Delsarte–Yudin and Cohn–Woo three-point bounds for 8 axes on ℝP² with the Coulomb repulsion 1/r

N = 8 undirected axes in ℝ³ act as classical particles. Two at an angle θ have the distance r = sin θ. The energy E sums 1/r over all 28 pairs, and E₀ is its minimum.

Bounds are rounded outwards (lower ones down, upper ones up). The percentages that pairs and triples leave or close come from the printed bounds, and shares of the slack are rounded so that they add up.

With t = cos²θ, a pair has f(t) = 1/(1 − t)^(1/2). The zonal polynomials of ℝP² are P₁ = (3t − 1)/2, P₂ = (35t² − 30t + 3)/8, P₃ = (231t³ − 315t² + 105t − 5)/16, P₄ = (6435t⁴ − 12012t³ + 6930t² − 1260t + 35)/128, … By the addition theorem, each structure factor S_k = 1 + (1/4) Σ_pairs P_k(t) is a sum of squares. For h = Σ c_k P_k,
E = 32 c₀ − 4 h(1) + Σ_pairs (f − h) + 4 Σ_(k≥1) c_k S_k,
so E₀ ≥ 32 c₀ − 4 h(1) if h ≤ f and c₁, c₂, … ≥ 0.

Where should h touch f? The uniform moments are ⟨t^j⟩ = 1/3, 1/5, 1/7, … If S₁ to S_m vanished, a particle's 7 partners would have Σ t^j = 8⟨t^j⟩ − 1 = 5/3, 3/5, 1/7, … up to j = m. Rule m, the Gauss or Radau quadrature for these sums, puts w partners at each root t of a polynomial. As f's derivatives are nonnegative, its Hermite interpolant there is an h ≤ f. Each has c_k ≥ 0, and proves E₀ ≥ 4 Σ w f. The last column is the rule's own 1 + Σ w P_(m+1)(t), which no real configuration can make negative. All entries are calculated from the unrounded t and w.
m | polynomial | t (w) | f(t) | lower bound | S_(m+1)
1 | 21t − 5 | 5/21 (7) | 1.146 | 32.078 | −0.89
2 | t(25t − 9) | 0 (2.37), 9/25 (4.63) | 1.000, 1.250 | 32.629 | 1.1
At m = 3, 35t² − 3 has a root outside (0, 1). Rule 2 has S₄ = 2.6, S₅ = −0.71, S₆ = 1.3, S₇ = 1.6, S₈ = 1.1. Imposing S_k ≥ 0 up to k = 14 gives 32.648.

For an explicit h of degree 2, round the nodes to 0, 0.4, 0.4 (doubled where h is tangent). Calculated unrounded and shown to 4 decimals, f's divided differences are
order 0: 1, 1.291, 1.291
order 1: 0.7275, 1.0758
order 2: 0.8709
h = 1 + 0.7275t + 0.8709t(t − 0.4)
= 1 + 0.3791t + 0.8709t²
= 1.3006 + 0.7504 P₁ + 0.1991 P₂.
Here f − h = t(t − 0.4)² f⁽³⁾(ξ)/6 ≥ 0, h(1) = 2.25 and E₀ ≥ 32.61.

Could real particles follow rule 2? Call its shells A, B. The polynomials ℓ_a = Σ ℓ_ak P_k that are 1 on shell a and 0 on the others are 0.0741 − 1.8519 P₁, 0.9259 + 1.8519 P₁. Sums of their products would be uniform averages, so a pair in shell c, at t, would carry 8 Σ ℓ_ak ℓ_bk P_k(t)/n_k − ℓ_a(1)δ_bc − ℓ_b(1)δ_ac triangles with the other sides a and b, where n_k = 1, 5 counts harmonics. The table uses the unrounded t and ℓ.
ab on c | Gram determinant (best signs) | count
AA on A | 1 | 0.856
AB on A | 0.64 | 0.514
BB on A | 0.28 | 4.115
AA on B | 0.64 | 0.263
AB on B | 0.28 | 2.107
BB on B | 0.352 | 1.523
The counts aren't all integers.

For three distinct particles x, y, z let u = x·y, v = x·z, p = y·z − uv and q = (1 − u²)(1 − v²). The zonal polynomials of the azimuths about x become Q₀ = 1, Q₁ = p, Q₂ = 2p² − q, Q₃ = 4p³ − 3pq, Q₄ = 8p⁴ − 8p²q + q², Q₅ = 16p⁵ − 20p³q + 5pq², … Averaged over triples, for i, j of the parity of k, M_k[i, j] = 6⟨u^i v^j Q_k⟩ + ⟨u^(i+j) (1 − u²)^k⟩ is positive semidefinite, by the same addition theorem, and the Gram determinant requires q ≥ p². A semidefinite program adds this up to total degree D, and interval arithmetic verifies its bound.
D | moments | nearest shells t (w) with w > 0.06, uncertified | lower bound | seconds
8 | 14 | 0 (0.2), 0.02 (2.4), 0.37 (4.3) | no gain | 0.2
12 | 33 | 0.01 (1.5), 0.09 (1.5), 0.37 (3.5), 0.48 (0.4) | 32.6833 | 0.2
16 | 63 | 0 (0.9), 0.06 (1.8), 0.22 (0.9), 0.4 (3.2), 0.52 (0.1) | 32.7040 | 0.7
20 | 107 | 0.0001 (1.2), 0.07 (1.2), 0.13 (0.9), 0.37 (2.6), 0.46 (1.1) | 32.7064 | 4.3
24 | 168 | …, 0.05 (1.3), 0.12 (1), 0.34 (1.8), 0.43 (2), 0.53 (0.1) | 32.7073 | 23

The best of 1000 numerical descents has, numerically, the point group D2h and 3 kinds of site (4 + 2 + 2). Its pairs lie at t = 0.004 (×4), 0.044 (×2), 0.069 (×4), 0.175 (×4), 0.266 (×2), 0.348 (×1), 0.379 (×4), 0.431 (×4), 0.483 (×2), 0.507 (×1), where f = 1.002, 1.023, 1.036, 1.101, 1.167, 1.239, 1.269, 1.326, 1.391, 1.424 (at the unrounded t). Its verified energy gives 32.7073 ≤ E₀ ≤ 32.7619. Random positions average 43.98, so the correlation energy (the amount that the upper bound saves) is 11.22. Pairs alone leave 1.0% of the correlation energy. Triples close 0% of that at D = 8, 31.0% at D = 12, 49.2% at D = 16, 51.3% at D = 20 and 52.1% at D = 24, leaving 0.49%.

At D = 16 the gain over pairs (uncertified) falls to under 1% without M₁, 12% without M₂, 6% without M₃, 70% without M₄ and 47% without M₅. It stays above 95% without any one of q ≥ p² and M₀. These tests don't cover the other constraints. At D = 24, S₁ to S₆ are 0.00071, 0.019, 1.3, 1.8, 0.52, 0.47 in the relaxed optimum and 0.0033, 0.046, 1.3, 1.6, 0.75, 0.55 in the trial. On the trial, the certificate's slack comes from M₄ (32%), M₅ (30%), M₃ (20%), M₁ (9%), penalized triangles (6%) and smaller terms (3%). No pair's slack can exceed the gap, so interval bounds on it show that a ground state has every r ≥ 0.29.